26 free fermions in a nonomino

A B C D ·
E F G H I

A to I are unit squares. Spinless fermions fill the lowest 26 levels λₙ of the continuum −∇² in their union, which has hard walls. Bound each level and the total energy. Which level is sin πx sin πy?

Bounds are rounded outwards (lower ones down, upper ones up). Gaps and percentages come from the printed bounds.

With area 9, the Li–Yau bound on the sum is 2π×26²/9 ≥ 471.9. Cutting the region into rectangles, and freeing each side that isn't entirely wall, lowers every level. A rectangle's levels are π² times the sum of (half-waves/length)² along x and y:

piece | size | hard on | levels/π²
ABCDEFGH | 4×2 | left, bottom, top | (1/8)² + (1/2)² = 17/64; (3/8)² + (1/2)² = 25/64; (5/8)² + (1/2)² = 41/64; (1/8)² + 1 = 65/64; (7/8)² + (1/2)² = 65/64; (3/8)² + 1 = 73/64; (5/8)² + 1 = 89/64; (9/8)² + (1/2)² = 97/64; (7/8)² + 1 = 113/64; (11/8)² + (1/2)² = 137/64; (1/8)² + (3/2)² = 145/64; (9/8)² + 1 = 145/64; (3/8)² + (3/2)² = 153/64; (5/8)² + (3/2)² = 169/64; (11/8)² + 1 = 185/64; (13/8)² + (1/2)² = 185/64; (7/8)² + (3/2)² = 193/64; (9/8)² + (3/2)² = 225/64; (13/8)² + 1 = 233/64; (15/8)² + (1/2)² = 241/64; (1/8)² + 2² = 257/64; (3/8)² + 2² = 265/64; (11/8)² + (3/2)² = 265/64; too high: (5/8)² + 2² = 281/64
I | 1×1 | right, bottom, top | (1/2)² + 1 = 5/4; (3/2)² + 1 = 13/4; (1/2)² + 2² = 17/4; too high: (3/2)² + 2² = 25/4

Hard partitions raise every level:

piece | size | levels/π²
ABCDEFGH | 4×2 | (1/4)² + (1/2)² = 5/16; (1/2)² + (1/2)² = 1/2; (3/4)² + (1/2)² = 13/16; (1/4)² + 1 = 17/16; (1/2)² + 1 = 5/4; 1 + (1/2)² = 5/4; (3/4)² + 1 = 25/16; (5/4)² + (1/2)² = 29/16; 1 + 1 = 2; (1/4)² + (3/2)² = 37/16; (1/2)² + (3/2)² = 5/2; (3/2)² + (1/2)² = 5/2; (5/4)² + 1 = 41/16; (3/4)² + (3/2)² = 45/16; 1 + (3/2)² = 13/4; (3/2)² + 1 = 13/4; (7/4)² + (1/2)² = 53/16; (5/4)² + (3/2)² = 61/16; (1/4)² + 2² = 65/16; (7/4)² + 1 = 65/16; (1/2)² + 2² = 17/4; 2² + (1/2)² = 17/4; (3/2)² + (3/2)² = 9/2; (3/4)² + 2² = 73/16; 1 + 2² = 5; 2² + 1 = 5
I | 1×1 | 1 + 1 = 2; 1 + 2² = 5; 2² + 1 = 5; too high: 2² + 2² = 8

Crouzeix–Raviart levels μₙ on triangles of diameter at most h give 1/λₙ ≤ 1/μₙ + (0.1893h)² (Liu). This proves λ₂₈ ≥ 48.4, which lets the Lehmann–Goerisch method turn 27 piecewise polynomial Ritz functions into lower bounds. Level by level, there are four lower bounds and two upper ones:

n | ≥ cut | ≥ enclosing 5×2 box | ≥ Liu | ≥ Lehmann | ≤ Ritz | ≤ partitioned
1 | 2.62 | 2.86 | 3.05 | 3.0568 | 3.0569 | 3.09
2 | 3.85 | 4.04 | 4.80 | 4.8128 | 4.8129 | 4.94
3 | 6.32 | 6.02 | 7.63 | 7.6653 | 7.6655 | 8.02
4 | 10.02 | 8.78 | 10.31 | 10.3673 | 10.3674 | 10.49
5 | 10.02 | 10.26 | 11.07 | 11.1418 | 11.1419 | 12.34
6 | 11.25 | 11.44 | 12.26 | 12.3256 | 12.3257 | 12.34
7 | 12.33 | 12.33 | 13.89 | 13.9692 | 13.9693 | 15.43
8 | 13.72 | 13.42 | 15.75 | 15.8495 | 15.8496 | 17.89
9 | 14.95 | 16.18 | 17.94 | 18.0810 | 18.0811 | 19.74
10 | 17.42 | 16.67 | 19.60 | 19.7392 | 19.7393 | 19.74
11 | 21.12 | 19.73 | 22.55 | 22.8040 | 22.8041 | 22.83
12 | 22.36 | 21.81 | 23.44 | 23.6887 | 23.6888 | 24.68
13 | 22.36 | 22.60 | 24.31 | 24.5810 | 24.5812 | 24.68
14 | 23.59 | 23.78 | 24.78 | 25.0186 | 25.0188 | 25.30
15 | 26.06 | 24.08 | 27.21 | 27.5232 | 27.5235 | 27.76
16 | 28.52 | 25.75 | 29.02 | 29.3634 | 29.3639 | 32.08
17 | 28.52 | 27.73 | 31.31 | 31.7218 | 31.7226 | 32.08
18 | 29.76 | 28.52 | 31.88 | 32.3031 | 32.3039 | 32.70
19 | 32.07 | 29.21 | 34.82 | 35.3037 | 35.3053 | 37.63
20 | 34.69 | 32.07 | 36.68 | 37.2278 | 37.2308 | 40.10
21 | 35.93 | 34.44 | 39.24 | 40.0123 | 40.0150 | 40.10
22 | 37.16 | 35.13 | 39.90 | 40.5983 | 40.6034 | 41.95
23 | 39.63 | 36.41 | 40.56 | 41.2788 | 41.2845 | 41.95
24 | 40.86 | 39.87 | 41.41 | 42.1911 | 42.1975 | 44.42
25 | 40.86 | 41.05 | 42.67 | 43.4692 | 43.4786 | 45.04
26 | 41.94 | 41.55 | 44.04 | 44.8091 | 44.8298 | 49.35

Below, bracketing sums the cut and partitioned columns, and the finer Liu row and the last row sum theirs. The other rows are separate runs. Rows with a polynomial degree use Lehmann–Goerisch and Ritz, on meshes that are plain or graded towards the re-entrant corners. Liu's totals are compared with the last upper bound.

method | size | total ≥ | total ≤ | gap/upper | time
bracketing | 2 and 2 pieces | 607 | 687 | 12% | –
Liu, h = 0.35 | 404 edges | 543.2 | – | 18% | 0.1 s
Liu, h = 0.088 | 6800 edges | 650.1 | – | 1.3% | 2.3 s
degree 2 | 117 functions | no bound, as Ritz value 27 is 52.27 | 703.5 | – | 20 ms
degree 3 | 283 functions | 628 | 664 | 5.4% | 70 ms
degree 3, graded | 385 functions | 632 | 664 | 4.8% | 90 ms
degree 5, graded | 1411 functions | 658.902 | 658.962 | 0.0091% | 0.2 s

The function sin πx sin πy vanishes on every grid line, so 2π² = 19.739… is an exact level. Only the enclosure of λ₁₀ contains it, so it is that level, and simple. It has 9 nodal domains, where Courant's theorem allows 10.